Ground state of 4 logarithmic charges on the real line beside 1 fixed charge

4 classical unit charges move on the real line, with the pair energy −ln|x − x′|. Each also has the energy U(x) = x²/2 − 2x − ln|x|, from a displaced harmonic trap and a charge 1 fixed at 0. Find the lowest energy E₀, and how many charges lie on each side of 0.

Bounds, including the cost of any other n, are rounded outwards (lower ones down, upper ones up). Gaps come from the printed bounds.

With the order fixed, and the number n of charges left of 0, every term is convex, so the energy lies above its tangent plane and a stationary point is that sector's minimum. Following Stieltjes, let y = Π(x − x_i). The force on x_i from the other mobile charges is y″/(2y′), and must equal U′ = x − 2 − 1/x. So xy″ + (−2x² + 4x + 2)y′ vanishes at all 4 zeros of y, and is a multiple of y. The leading power fixes the factor as −8x + λ, with λ still free.

Moving −8xy to the left leaves a tridiagonal eigenvalue problem for λ:
1 ↦ 8x
x ↦ 6x² + 4x + 2
x² ↦ 4x³ + 8x² + 6x
x³ ↦ 2x⁴ + 12x³ + 12x²
x⁴ ↦ 16x⁴ + 20x³
The leading minors of λ minus this matrix, by the three-term recursion, are
λ
λ² − 4λ − 16
λ³ − 12λ² − 20λ + 128
λ⁴ − 24λ³ + 76λ² + 560λ − 768
λ⁵ − 40λ⁴ + 420λ³ − 176λ² − 8928λ + 7168

The last has 5 real roots. Each gives a y with a different n, as isolating its zeros in interval arithmetic shows, so every sector is covered. Σx and E use the unrounded zeros.
λ | Σx | zeros | n | E, at least
−4.077 | 10.039 | 1.049, 2.005, 2.962, 4.023 | 0 | −10.671125
0.813 | 7.593 | −0.609, 1.651, 2.716, 3.836 | 1 | −9.4095
6.882 | 4.559 | −0.997, −0.317, 2.313, 3.56 | 2 | −5.3862
14.096 | 0.952 | −1.325, −0.639, −0.198, 3.115 | 3 | 1.7615
22.286 | −3.143 | −1.617, −0.935, −0.453, −0.138 | 4 | 12.4529
Each sector attains its E, so −10.671125 ≤ E₀ ≤ −10.671124, with n = 0. Any other n costs at least 1.2 more. For n = 0, y ≈ x⁴ − 10.04x³ + 35.35x² − 51.07x + 25.05.

Cluster bounds, for comparison. Averaging over all subsets of m charges, E is 12/(m(m − 1)) times the mean energy of a subset in the weaker field tU, with t = (m − 1)/3. The same equation gives a subset's minimum. The last column is the gap per pair, relative to the unit coupling.
m | t | best positions | minimum | factor | lower bound | gap
2 | 1/3 | 1.382, 3.618 | −2.17453 | 6 | −13.048 | 40%
3 | 2/3 | 1.164, 2.477, 3.88 | −5.73298 | 2 | −11.466 | 13%